Searching for the best lower bound from a fixed number of operators: 6 electrons in 5 orbitals of [H₃C···H···SH]⁻ with H1 1.48 Å from C and 1.44 Å from S

The reacting complex [H₃C···H···SH]⁻, with H1 1.48 Å from C and 1.44 Å from S, in a straight line. Bond lengths in Å: C–H4 1.08. We keep 6 electrons in 5 localized RHF/cc-pVDZ orbitals, and freeze the other 22. Filled in the mean field: 1 = σ(C–H4), 2 = σ(H1–S), 3 = σ(H1–C). Empty: 4 = σ*(C–H1–S), 5 = σ*(C–H4).

Let a_p and b_p remove an up and a down electron from orbital p, and E_pq = a_p†a_q + b_p†b_q. Then H = Σ h_pq E_pq + ½ Σ (pq|rs) (E_pq E_rs − δ_qr E_ps) is defined by these rounded integrals, with h_pq = h_qp and (pq|rs) = (qp|rs) = (rs|pq). Any others are set to zero. That can drop small repulsion integrals, apart from their mean field, which we add to h. With that and the rounding, this H is only a model of the active space. Energies are in millihartree.
h11 = −2288, h22 = −1991, h33 = −2197, h44 = −1516, h55 = −1465, h12 = 14, h13 = −149, h14 = −55, h15 = −197, h23 = −209, h24 = 245, h25 = 2, h34 = −62, h35 = −53, h45 = −23
(11|11) = 676, (11|22) = 204, (11|33) = 405, (11|44) = 308, (11|55) = 622, (22|22) = 589, (22|33) = 320, (22|44) = 472, (22|55) = 208, (33|33) = 576, (33|44) = 476, (33|55) = 428, (44|44) = 562, (44|55) = 323, (55|55) = 625
(13|13) = 22, (14|14) = 9, (15|15) = 148, (23|23) = 18, (24|24) = 90, (34|34) = 105, (35|35) = 25, (45|45) = 11
(11|12) = 2, (11|13) = 17, (11|14) = 6, (11|15) = −9, (11|23) = −7, (11|24) = −50, (11|25) = −4, (11|34) = 89, (11|35) = 29, (11|45) = 5, (22|12) = −8, (22|13) = 9, (22|14) = 10, (22|15) = 22, (22|23) = 32, (22|24) = 9, (22|25) = 5, (22|34) = −93, (22|45) = 5, (33|12) = −6, (33|13) = 28, (33|14) = 17, (33|15) = 90, (33|23) = 22, (33|24) = −94, (33|34) = 54, (33|35) = 6, (33|45) = 2, (44|12) = −8, (44|13) = 17, (44|14) = 15, (44|15) = 61, (44|23) = 49, (44|24) = −92, (44|25) = 2, (44|34) = −61, (44|35) = 2, (44|45) = 3, (55|13) = 12, (55|14) = 4, (55|15) = 5, (55|23) = −8, (55|24) = −53, (55|25) = −3, (55|34) = 99, (55|35) = 19
(12|13) = −3, (12|14) = −2, (12|15) = −2, (12|34) = 2, (12|35) = −2, (12|45) = −2, (13|14) = 13, (13|15) = 10, (13|24) = −4, (13|25) = −2, (13|34) = 5, (13|35) = 18, (13|45) = 12, (14|15) = 4, (14|23) = 2, (14|24) = −4, (14|25) = −2, (14|35) = 11, (14|45) = 9, (15|23) = −3, (15|24) = −14, (15|25) = 2, (15|34) = 35, (15|35) = −6, (15|45) = −3, (23|24) = −30, (23|34) = −31, (24|25) = 2, (24|34) = 15, (25|35) = −3, (25|45) = −2, (34|35) = 2, (34|45) = −3, (35|45) = 15

E₀ is the lowest energy of this finite-basis H for 6 electrons with total spin 0. ⟨H⟩ is linear in the moments γ_pq = ⟨E_pq⟩ and Γ(pq|rs) = ⟨E_pq E_rs⟩ − δ_qr γ_ps, the spin-free one- and two-electron reduced density matrices (RDMs). As H is real, we can take the state to be real, with γ_pq = γ_qp and Γ(pq|rs) = Γ(rs|pq) = Γ(qp|sr). Minimizing ⟨H⟩ over all values of the moments that meet a chosen set of necessary conditions is a semidefinite program, and gives a lower bound (the variational 2-RDM method, or bootstrap).

Our operators are the excitations E_pq, the triplet excitations M_pq = √6 b_p†a_q, the singlet pairs S_pq = b_q a_p + b_p a_q, the triplet pairs T_pq = √6 a_q a_p, the hole pairs S† and T†, and c_p = √2 a_p and c†. The square roots only clear fractions. Averaging a state over all directions of its spin leaves γ and Γ unchanged, so we always do so, for trial states too. Then γ and Γ determine the averages of our operators' products. Normal ordering gives
⟨E_pq†E_rs⟩ = δ_pr γ_qs + Γ(qp|rs)
⟨S_pq†S_rs⟩ = Γ(pr|qs) + Γ(ps|qr)
For holes, add 2δ_pq w_rs + 2δ_rs w_pq − δ_ps w_rq − δ_rq w_ps to each Γ(pq|rs), where w = δ − γ.

The N-representability conditions that we impose are:
- Sum rules, two for the number of electrons and one for the total spin: Σ γ_pp = 6, Σ_r Γ(pq|rr) = 5γ_pq and Σ_r Γ(pr|rq) = −γ_pq.
- Box bounds: 0 ≤ γ_pp ≤ 2, 0 ≤ Γ(pp|qq) ≤ 4, and any other γ is within ±1 and Γ within ±2.
- ⟨A†A⟩ ≥ 0 for each single operator A above.
- The square O†O has ⟨O†O⟩ ≥ 0 for every real combination O of the operators in a chosen basis, so that their moment matrix ⟨A†B⟩ is positive semidefinite. It has a block for each type of operator, and the constant 1 counts as type E. Complete blocks give the P (S, T), Q (S†, T†) and G (E, M) conditions.

This H is small enough to diagonalize, so we do that first. To make a trial state, we take the main kets of the exact lowest state, and optimize and round their amplitudes. This trial state, which we don't normalize, gives an upper bound. In its kets, pq creates the singlet pair a_p†b_q† + a_q†b_p†, and pp creates a_p†b_p†.
ψ = 500|11 22 33⟩ − 43|22 33 55⟩ − 36|11 22 44⟩ − 25|11 33 44⟩ − 10|15 22 34⟩ − 7|11 22 55⟩ − 5|11 22 34⟩ − 5|14 22 35⟩ − 4|13 22 55⟩ + 4|15 24 33⟩ + 3|22 44 55⟩ + 2|33 44 55⟩ − |15 22 44⟩
Its energy is U ≈ −7502.697, and its correlation energy, counted from its first ket, is 28. The orbitals hold 1.98, 1.99, 1.99, 0.02 and 0.02 electrons. By the gap we mean U minus the lower bound, and by a gain or loss a rise or fall of the lower bound. We also solve with complete blocks beforehand, and use that bound and E₀ to judge our progress and decide when to stop.

We start with these operators in the basis:
Complete blocks: M, S, T†
The bound is then −7537.0.

We may add 15 operators, and want the smallest gap. We first choose them greedily. At each step we look for single operators or small groups that would rule out the current minimizer, and shortlist them, mainly by cheap estimates that use ψ. We try each candidate by solving again, and keep the one that raises the bound most per operator. Those that we show or work through are picked afterwards: the winner, and a sample that favours large gains and violations. Choices are made before rounding, and ties or very near ties are broken arbitrarily. Gains, losses and computed bounds follow from the rounded gaps, so a very small gain or loss shows as zero. Moments, matrix entries, weights and other diagnostics are each rounded from unrounded values, so they can disagree in the last digits, or show as zero when small. Numbers are computed in floating point unless they are called proved. Proved bounds are rounded outwards, and the windows between them come from the printed numbers, as do percentages. By the minimizer we mean the optimal moments, taken near their analytic centre if they aren't unique.

In tables, O combines the new operators, and perhaps some already in the basis, so that its square has a negative average at the minimizer.

Steps 1 and 2, showing only what we keep:
step | gap | add | O | ⟨O†O⟩ | in ψ | gain
1 | 34.3 | E15, E43, E51 | E15 + 0.2 E43 + 0.1 E51 | −0.088 | 0.059 | 11.5
2 | 22.78 | E42 | E15 − 0.2 E42 + 0.1 E51 | −0.036 | 0.070 | 4.47

The dual solution is a certificate: it writes ⟨H⟩ as the bound plus nonnegative terms, such as weighted squares. A term's slack is its value in ψ, so the slacks add up to the gap and show where the bound, or ψ, falls short. In a tight certificate, an operator's square can therefore have a large weight only if the operator nearly annihilates ψ. A certificate's split into squares isn't unique, so squares that we quote in different places can come from different splits.

Step 3. The gap is 18.31. We try 26 candidates, and show 8.
Slack in each block or other part of the certificate, leaving out any that rounds to zero: single operators 3.7, E 2.4, M 7.8, S 3.8, T† 0.6.
(a) The minimizer has Γ(11|11) = 1.924 (1.98 in ψ), γ11 = 1.962, γ55 = 0.04, Γ(15|15) = −0.23 and Γ(55|55) = 0.03. For O = S11† + 0.1 S55†,
⟨O†O⟩ = [4 − 4γ11 + 2Γ(11|11)] + 0.01[4 − 4γ55 + 2Γ(55|55)] + 0.4Γ(15|15) = 0.000 + 0.039 − 0.092 = −0.053, against 0.0008 in ψ.
Adding S11† and S55† gains 4.48.
(b) The minimizer has Γ(15|43) = −0.03 (0.01 in ψ; coefficient 70 in ⟨H⟩, counting every term with this moment) and Γ(15|34) = −0.14 (−0.06 in ψ; coefficient 70 in ⟨H⟩). For A = E34, B = E15, C = E43 and D = E51,
⟨A†A⟩ = γ44 + Γ(34|43) = 0.028
⟨A†B⟩ = Γ(15|43) = −0.030, ⟨B†B⟩ = γ55 + Γ(15|51) = 0.04
⟨A†C⟩ = Γ(34|34) = −0.21, ⟨B†C⟩ = Γ(15|34) = −0.14, ⟨C†C⟩ = γ33 + Γ(34|43) = 1.94
⟨A†D⟩ = Γ(15|34) = −0.14, ⟨B†D⟩ = Γ(15|15) = −0.23, ⟨C†D⟩ = Γ(15|43) = −0.03, ⟨D†D⟩ = γ11 + Γ(15|51) = 1.96
So O = A + 0.9B + 0.2C + 0.2D has ⟨O†O⟩ = −0.11, against 0.039 in ψ.
Adding E34 gains 3.14.
(c) The minimizer has Γ(11|15) = 0.031 (0.001 in ψ; coefficient −18 in ⟨H⟩), γ15 = 0.011, γ55 = 0.041, Γ(11|55) = 0.009 and Γ(15|51) = −0.002. For O = S11† − S15†,
⟨O†O⟩ = [4 − 4γ11 + 2Γ(11|11)] + [2 − γ11 − γ55 + Γ(11|55) + Γ(15|51)] − 2[2Γ(11|15) − 2γ15] = 0.000 + 0.004 − 0.080 = −0.076, against 0.031 in ψ.
Adding S11† and S15† gains 1.32.
Gains from other candidates: E23 → 0.18; E24 → 0.91; S11†, S33† and S55† → 5.33; S22†, S33† and S44† → 6.74; S22† and S44† → 5.45.
We keep E34, which moves an electron from σ*(C–H1–S) to σ(H1–C). Since E34 puts an electron into the nearly full σ(H1–C), it nearly annihilates ψ, and its square averages to only 0.012 there. The new certificate has E34 in the square of E15 + 0.19 E34 + 0.12 E51 + 0.06 E43 + …, with weight 312, and its cross terms with E34 supply 14 of the coefficient 70 of Γ(15|34) in ⟨H⟩.

Step 4. The gap is 15.17. We try 25 candidates, and show 7.
The minimizer has Γ(22|22) = 1.940 (1.99 in ψ), Γ(24|24) = −0.21 (−0.10 in ψ; coefficient 90 in ⟨H⟩), γ22 = 1.970, γ44 = 0.05 and Γ(44|44) = 0.04. For O = S22† + 0.1 S44†,
⟨O†O⟩ = [4 − 4γ22 + 2Γ(22|22)] + 0.01[4 − 4γ44 + 2Γ(44|44)] + 0.4Γ(24|24) = 0.000 + 0.039 − 0.084 = −0.045, against 0.010 in ψ.
Adding S22† and S44† gains 4.97.
Other candidates:
add | O | ⟨O†O⟩ | in ψ | gain
E14 | E15 + 0.3 E14 + 0.12 E51 − 0.04 E42 + 0.04 E43 | −0.0016 | 0.0040 | 0.12
E24 | E15 − E24 + 0.2 E51 − 0.15 E42 | −0.034 | 0.035 | 0.79
S11†, S33†, S55† | S11† + 0.4 S33† + 0.1 S55† | −0.070 | 0.0036 | 5.05
S11†, S55† | S11† + 0.1 S55† | −0.051 | 0.0008 | 4.38
S22†, S33†, S44† | S22† + 0.8 S33† + 0.2 S44† | −0.17 | 0.034 | 6.44
S22†, S34†, S44† | S22† − 0.4 S34† + 0.1 S44† | −0.062 | 0.0088 | 6.08
We keep S22† and S44†. To see why S22† and S44† go together, note that S22†|11 33 44⟩ = S44†|11 22 33⟩. These kets have amplitudes −25 and 500 in ψ, so they cancel in S22† + 0.05 S44†. Its square averages to less than 0.00001 in ψ, against 0.010 for S22† alone. The new certificate has S44† in the square of S22† + 0.06 S44†, with weight 206, and its cross terms with S44† supply 52 of the coefficient 90 of Γ(24|24) in ⟨H⟩.

Step 5. The gap is 10.20. We try 35 candidates, and show 8.
Slack by part: single operators 1.9, E 0.7, M 5.2, S 1.7, S† 0.1, T† 0.6.
Terms with most slack, taking at most one from each block: the square of M31 − 0.61 M35 − 0.53 M33 + 0.45 M21 + … with weight 38 has 1.7; the square of S11† with weight 45 has 1.3; the square of S44 − 0.96 S34 − 0.56 S15 − 0.42 S24 + … with weight 70 has 0.8.
(a) The minimizer has Γ(23|23) = −0.015 (0.007 in ψ; coefficient 18 in ⟨H⟩), Γ(34|34) = −0.199 (−0.14 in ψ; coefficient 105 in ⟨H⟩), Γ(33|33) = 1.966 (1.986 in ψ), γ22 = 1.982, γ33 = 1.975, γ44 = 0.04, Γ(22|22) = 1.972, Γ(24|24) = −0.12 and Γ(44|44) = 0.03. For O = S33† + 0.9 S22† + 0.2 S44†,
⟨O†O⟩ = [4 − 4γ33 + 2Γ(33|33)] + 0.81[4 − 4γ22 + 2Γ(22|22)] + 0.04[4 − 4γ44 + 2Γ(44|44)] + 3.6Γ(23|23) + 0.8Γ(34|34) + 0.72Γ(24|24) = 0.032 + 0.013 + 0.156 − 0.054 − 0.159 − 0.086 = −0.098, against 0.028 in ψ.
Adding S33† gains 1.47.
(b) The minimizer has Γ(34|34) = −0.20 (−0.14 in ψ; coefficient 105 in ⟨H⟩) and Γ(34|43) = −0.014 (−0.004 in ψ; coefficient 105 in ⟨H⟩). For A = E34, B = E43, C = E51 and D = 1,
⟨A†A⟩ = γ44 + Γ(34|43) = 0.02467
⟨A†B⟩ = Γ(34|34) = −0.1993, ⟨B†B⟩ = γ33 + Γ(34|43) = 1.961
⟨A†C⟩ = Γ(15|34) = −0.069, ⟨B†C⟩ = Γ(15|43) = 0.01, ⟨C†C⟩ = γ11 + Γ(15|51) = 1.97
⟨A†D⟩ = γ34 = −0.0513, ⟨B†D⟩ = γ34 = −0.051, ⟨C†D⟩ = γ15 = 0.00, ⟨D†D⟩ = 1
So O = A + 0.1B + 0.03C + 0.06D has ⟨O†O⟩ = −0.0011, against 0.0033 in ψ.
Adding the constant gains 0.03.
Gains from other candidates: E11 → 0.03; E14 → 0.10; E24 → 0.61; E33 → 0.04; S24† → 0.67; S34† → 1.11.
We keep S33†, which puts a singlet pair into σ(H1–C). Note that S33†|11 22 44⟩ = S44†|11 22 33⟩. These kets have amplitudes −36 and 500 in ψ, so they cancel in S33† + 0.072 S44†. Its square averages to 0.00081 in ψ, against 0.021 for S33† alone. The new certificate has S33† in the square of S33† + 0.42 S22† + 0.12 S44†, with weight 49, and its cross terms with S33† supply 24 of the coefficient 105 of Γ(34|34) in ⟨H⟩.

Steps 6 to 9, showing only what we keep:
step | gap | add | O | ⟨O†O⟩ | in ψ | gain
6 | 8.73 | S11†, S55† | S11† + 0.1 S55† | −0.044 | 0.0008 | 3.13
7 | 5.60 | E24 | E24 − 0.9 E15 + 0.1 E42 − 0.1 E51 | −0.024 | 0.0043 | 0.72
8 | 4.88 | E11 | E34 + 0.08 E43 + 0.04 E51 + 0.02 E11 | −0.0021 | 0.00083 | 0.40
9 | 4.48 | E33, E44, E55 | E11 − E33 + E55 − 0.9 E44 − 0.8 E15 + 0.8 E34 | −0.030 | 0.019 | 1.08

With 15 operators added, the bound is −7506.10 and the gap is 3.40.

Later choices can make earlier ones redundant, so we next try swaps. We take out each of the added operators in turn, try up to 20 likely others in its place, and list the best of them. For up to seven rounds we make the best swap, unless it gains very little. After the first round, a table may show only the best swap and a random sample of the others.

Swap 1. The gap is 3.40.
Slack by part: single operators 0.09, E 0.48, M 1.14, S 0.62, S† 0.07, T† 1.00.
Terms with most slack: the square of T35† + 0.93 T14† + 0.88 T15† − 0.49 T25† + … with weight 18 has 0.7; the square of M33 − 0.77 M34 + 0.65 M35 + 0.45 M44 + … with weight 26 has 0.35; the square of E34 − 0.91 E15 + 0.45 E24 + 0.41 E55 + … with weight 128 has 0.30.
The off-diagonal moments that lower the minimizer's energy most, relative to ψ, are γ15 = 0.005 (0.001 in ψ; coefficient −394 in ⟨H⟩), Γ(14|35) = −0.05 (0.00 in ψ; coefficient 22 in ⟨H⟩), Γ(15|15) = −0.178 (−0.170 in ψ; coefficient 148 in ⟨H⟩) and Γ(34|34) = −0.153 (−0.143 in ψ; coefficient 105 in ⟨H⟩).
take out | gap without it | put in | gap then
E11 | 4.49 | 1 | 3.77
E15 | 8.70 | 1 | 7.77
E24 | 4.25 | 1 | 3.82
E33 | 4.42 | 1 | 3.34
E34 | 5.73 | S23† | 5.22
E42 | 5.54 | 1 | 4.97
E43 | 9.79 | 1 | 9.33
E44 | 3.96 | 1 | 3.32
E51 | 11.30 | 1 | 11.06
E55 | 4.01 | 1 | 3.77
S11† | 4.20 | 1 | 3.53
S22† | 6.91 | 1 | 5.07
S33† | 4.80 | S34† | 4.41
S44† | 6.74 | 1 | 5.69
S55† | 4.43 | 1 | 3.85
Without E44, the minimizer has γ55 = 0.022 (0.017 in ψ). For A = E11, B = E55 and C = 1,
⟨A†A⟩ = γ11 + Γ(11|11) = 3.9558
⟨A†B⟩ = Γ(11|55) = 0.0029, ⟨B†B⟩ = γ55 + Γ(55|55) = 0.0405
⟨A†C⟩ = γ11 = 1.9798, ⟨B†C⟩ = γ55 = 0.0215, ⟨C†C⟩ = 1
So O = A + B − 2C has ⟨O†O⟩ = −0.0031, against 0.00090 in ψ.
We swap E44 for the constant.

Swap 2. The gap is 3.32.
take out | gap without it | put in | gap then
E11 | 4.35 | E44 | 3.77
E33 | 3.42 | E22 | 3.22
E34 | 5.45 | E53 | 5.20
S22† | 5.55 | E22 | 5.07
S33† | 4.83 | S34† | 4.50
S55† | 4.05 | E22 | 3.85
We swap E33 for E22.

Swap 3. The gap is 3.22.
take out | gap without it | put in | gap then
1 | 3.89 | E44 | 3.58
E11 | 4.20 | S15† | 3.95
E15 | 8.50 | E33 | 7.77
E22 | 3.42 | E53 | 3.31
E24 | 3.91 | S23† | 3.62
E34 | 5.47 | E33 | 5.23
E42 | 5.08 | S23† | 4.78
E43 | 9.69 | E33 | 9.33
E51 | 11.12 | S24† | 11.00
E55 | 4.11 | E44 | 3.92
S11† | 3.68 | S15† | 3.48
S22† | 5.97 | E33 | 5.07
S33† | 4.75 | S34† | 4.44
S44† | 6.21 | E33 | 5.69
S55† | 3.94 | E53 | 3.83
These swaps would gain very little, if anything, so we stop.

A greedy search favours the blocks that it has already opened. So for each block that lacks more than 5 operators at the start, we also try filling it first, and using the others only once it stops gaining. In both stages we undo any last steps that gain little per operator. These are the operators picked, with the gap after each:
Block E first: E15, E43 and E51 → 22.78; E42 → 18.31; E34 → 15.17; E11, E22, E44 and E55 → 8.65; the constant → 7.31; E24 → 6.57; E13, E31 and E45 → 5.85; E32 → 5.60.
Block S† first: S22† and S44† → 28.30; S33† → 26.09; S23† → 24.96; S11† and S55† → 23.97; E15, E43 and E51 → 11.66; E42 → 6.52; E34 → 4.94; E24 → 4.53; S24† → 4.05; S34† → 3.59; S15† → 3.41.
Block T first: we find no operator or small group in it that is worth adding.
We also try a beam search, with a tighter shortlist. It extends each basis by only its most promising candidates, and keeps the best four such bases of each size, counting those with equal gaps as one. It picks these, with the gap after each: E15, E43 and E51 → 22.78; E24, E34 and E42 → 14.38; S22†, S33† and S44† → 7.90; S11† and S55† → 4.88; the constant → 4.54; E22 → 4.20; E11 and E55 → 3.22.

We can also work downwards, by completing blocks and then repeatedly dropping the new operators that the certificate needs least, until few enough are left:
blocks completed | new operators | gap with them all | left after pruning | gap
all | 61 | 1.256 | 1, E11, E15, E31, E34, E42, E43, E45, E51, E55, S11†, S22†, S24†, S44†, S55† | 5.58
We also try completing block E, but even that doesn't beat the greedy choice, so we don't prune it.

The best choice that we kept is the constant, E11, E15, E22, E24, E34, E42, E43, E51, E55, S11†, S22†, S33†, S44† and S55†, with a gap of 3.22 against the greedy 3.40. It has 13 operators in common with the greedy choice.

Completing every block, which gives all of P, Q and G, would leave a gap of 1.256. Adding the T1 and T2 conditions as well, ⟨O†O + OO†⟩ ≥ 0 for every cubic O, would leave 0.249.

The sum-of-squares certificate for the conditions that we chose, rounded to rational numbers and verified in exact arithmetic, proves E₀ ≥ −7505.92. These are some of its main squares:
weight | operator | slack
379 | E15 − 0.18 E11 − 0.16 E55 + 0.51 + … | 0.19
193 | E34 + 0.73 E11 + 0.71 E55 − 1.62 + … | 0.14
173 | S22† + 0.15 S33† + 0.06 S44† + … | 0.01
83 | M15 − 0.11 M13 − 0.09 M51 + 0.07 M55 + … | 0.28
67 | S44 + 0.1 S14 − 0.09 S24 − 0.08 S34 + … | 0.12
65 | S33† + 0.16 S11† + 0.08 S44† + 0.05 S55† | 0.10
The sum E11 + E55 counts the electrons in σ(C–H4) and σ*(C–H4) together, and that number fluctuates much less than its parts: its variance is 0.00090 in ψ, against 0.031 for E11 alone.

With the trial state, we have proved −7505.92 ≤ E₀ ≤ −7502.69, a window of 3.23, or 12% of ψ's correlation energy. Our earlier diagonalization gave E₀ ≈ −7502.94, so the lower bound is off by 2.98 and the upper by 0.25.